Three lower bounds compared for a well between two plateaus

(a) A particle on the line has H = −d²/dx² + V with V = 4 tanh⁴x − (1/4) tanh³x (ħ²/2m = 1). E₀ is its lowest energy. Bound E₀ by a solvable potential, by a factorization and by Temple's inequality.
(b) As in (a), with V = 4 tanh⁴x − (1/2) tanh³x.

Bounds are rounded outwards (lower ones down, upper ones up), and energy variances are rounded up. Gaps, percentages and ratios of misses come from the rounded numbers as printed.

(a) Put t = tanh x ∈ (−1, 1), so that t′ = 1 − t² and V = 4t⁴ − t³/4, which tends to 17/4 on the left and 15/4 on the right.

The Rosen–Morse potential V₀ = 2t² − t/10 has levels eₙ = 2 − (1 − n)² − (1/400)/(1 − n)² while 1 − n > √5/10, and a continuum from 19/10. Since
  V − V₀ + 93/320 = 4t⁴ − t³/4 − 2t² + t/10 + 93/320 = (t + 1/2)²[4(t − 17/32)² + 43/1280] + 7t²/80 ≥ 0
min–max gives E₀ ≥ 399/400 − 93/320 = 1131/1600.

For real W(x), integrating ‖ψ′ + Wψ‖² by parts gives H = A†A + U, with A = d/dx + W and U = V + W′ − W². As A†A ≥ 0, E₀ ≥ inf U, and a number lies under U if the difference can be written with no negative term. With W = bt³ + at, U = −b²t⁶ + (−2ab − 3b + 4)t⁴ − t³/4 + (−a² − a + 3b)t² + a, and inf U is largest near a = 1.01 and b = 0.651. For W = 5t³/8 + 41t/40,
  W′ = −15t⁴/8 + 17t²/20 + 41/40 and W² = 25t⁶/64 + 41t⁴/32 + 1681t²/1600
  U = −25t⁶/64 + 27t⁴/32 − t³/4 − 321t²/1600 + 41/40
  U − 49/50 = (t − 3/5)²[(t + 1/3)²[(1 − t)(25t/64 + 115/192) + 1/192] + (49t/1080 + 428/7425)] + (9/275)(t − 1/20)² ≥ 0
so E₀ ≥ 49/50 = 0.98.

Let E₁ be the bottom of the rest of the spectrum. The Rosen–Morse potential V₀ = 126t²/25 has levels eₙ = 126/25 − (9/5 − n)² while 9/5 − n > 0, and a continuum from 126/25. Since
  V − V₀ + 26/15 = 4t⁴ − t³/4 − 126t²/25 + 26/15 = 4(t² − t/32 − 13/20)² + (39/256)(t − 8/15)² + 3t²/800 ≥ 0
min–max gives E₁ ≥ 22/5 − 26/15 = 8/3. If E₁ ≥ ρ, then (H − E₀)(H − ρ) ≥ 0, so a state of mean energy η < ρ and variance σ² gives Temple's bounds η − σ²/(ρ − η) ≤ E₀ ≤ η.

For ψ = φ = (sech x)^(5/4), (H − 5/4)ψ = (4t⁴ − t³/4 − 45t²/16)φ. Averaging over the normalized φ², (n + 5/2)⟨tⁿ⁺¹⟩ = n⟨tⁿ⁻¹⟩, so ⟨t²⟩ = 2/7, ⟨t³⟩ = 0, ⟨t⁴⟩ = 12/77, ⟨t⁵⟩ = 0, ⟨t⁶⟩ = 8/77, ⟨t⁷⟩ = 0 and ⟨t⁸⟩ = 16/209. Then
  (ψ, (H − 5/4)ψ) = ⟨4t⁴ − t³/4 − 45t²/16⟩ = 48/77 − 45/56 = −111/616
  ‖(H − 5/4)ψ‖² = ⟨16t⁸ − 2t⁷ − 359t⁶/16 + 45t⁵/32 + 2025t⁴/256⟩ = 256/209 − 359/154 + 6075/4928 = 11841/93632
so η = 5/4 − 111/616 = 659/616 and σ² = 11841/93632 − (111/616)² < 0.094. Thus E₀ ≥ 659/616 − 0.094/(8/3 − 659/616) > 1.010.

So 1.010 ≤ E₀ ≤ 1.070, a gap of 5.7% of the zero-point energy. Numerically (uncertified) E₀ ≈ 1.0505. On the same scale the lower bounds 0.706, 0.980 and 1.010 miss it by 33%, 6.7% and 3.9%, and the upper by 1.9%. Here Temple's inequality comes 0.0705/0.0405 ≈ 1.7 times closer than the factorization.

(b) Put t = tanh x ∈ (−1, 1), so that t′ = 1 − t² and V = 4t⁴ − t³/2, which tends to 9/2 on the left and 7/2 on the right.

The Rosen–Morse potential V₀ = 2t² − t/10 has levels eₙ = 2 − (1 − n)² − (1/400)/(1 − n)² while 1 − n > √5/10, and a continuum from 19/10. Since
  V − V₀ + 3/10 = 4t⁴ − t³/2 − 2t² + t/10 + 3/10 = 4(t² − t/16 − 1/4)² + (1 − t)(t/64 + 13/320) + 3/320 ≥ 0
min–max gives E₀ ≥ 399/400 − 3/10 = 279/400.

With W = bt³ + at, U = −b²t⁶ + (−2ab − 3b + 4)t⁴ − t³/2 + (−a² − a + 3b)t² + a, and inf U is largest near a = 0.957 and b = 0.639. For W = 13t³/20 + 19t/20,
  W′ = −39t⁴/20 + t² + 19/20 and W² = 169t⁶/400 + 247t⁴/200 + 361t²/400
  U = −169t⁶/400 + 163t⁴/200 − t³/2 + 39t²/400 + 19/20
  U − 47/50 = (1 − t)[(1/400)(t + 2)² + t²(t − 3/10)²(169t/400 + 169/250) + t²(138/3125 − 997t/40000)] ≥ 0
so E₀ ≥ 47/50 = 0.94.

The Rosen–Morse potential V₀ = 6t² − t/3 has levels eₙ = 6 − (2 − n)² − (1/36)/(2 − n)² while 2 − n > √6/6, and a continuum from 17/3. Since
  V − V₀ + 7/3 = 4t⁴ − t³/2 − 6t² + t/3 + 7/3 = 4(t² − t/16 − 3/4)² + (1 − t)(t/64 + 11/192) + 5/192 ≥ 0
min–max gives E₁ ≥ 179/36 − 7/3 = 95/36 > 13/5.

For ψ = φ = (sech x)^(7/5), (H − 7/5)ψ = (4t⁴ − t³/2 − 84t²/25)φ. Averaging over the normalized φ², (n + 14/5)⟨tⁿ⁺¹⟩ = n⟨tⁿ⁻¹⟩, so ⟨t²⟩ = 5/19, ⟨t³⟩ = 0, ⟨t⁴⟩ = 75/551, ⟨t⁵⟩ = 0, ⟨t⁶⟩ = 625/7163, ⟨t⁷⟩ = 0 and ⟨t⁸⟩ = 3125/50141. Then
  (ψ, (H − 7/5)ψ) = ⟨4t⁴ − t³/2 − 84t²/25⟩ = 300/551 − 84/95 = −936/2755
  ‖(H − 7/5)ψ‖² = ⟨16t⁸ − 4t⁷ − 2663t⁶/100 + 84t⁵/25 + 7056t⁴/625⟩ = 50000/50141 − 66575/28652 + 21168/13775 = 36363/172900
so η = 7/5 − 936/2755 = 2921/2755 and σ² = 36363/172900 − (936/2755)² < 0.0949. Thus E₀ ≥ 2921/2755 − 0.0949/(13/5 − 2921/2755) > 0.998.

So 0.998 ≤ E₀ ≤ 1.061, a gap of 6.1% of the zero-point energy (1.04). Numerically (uncertified) E₀ ≈ 1.0432. On the same scale the lower bounds 0.697, 0.940 and 0.998 miss it by 33%, 9.9% and 4.3%, and the upper by 1.7%. Here Temple's inequality comes 0.1032/0.0452 ≈ 2.3 times closer than the factorization.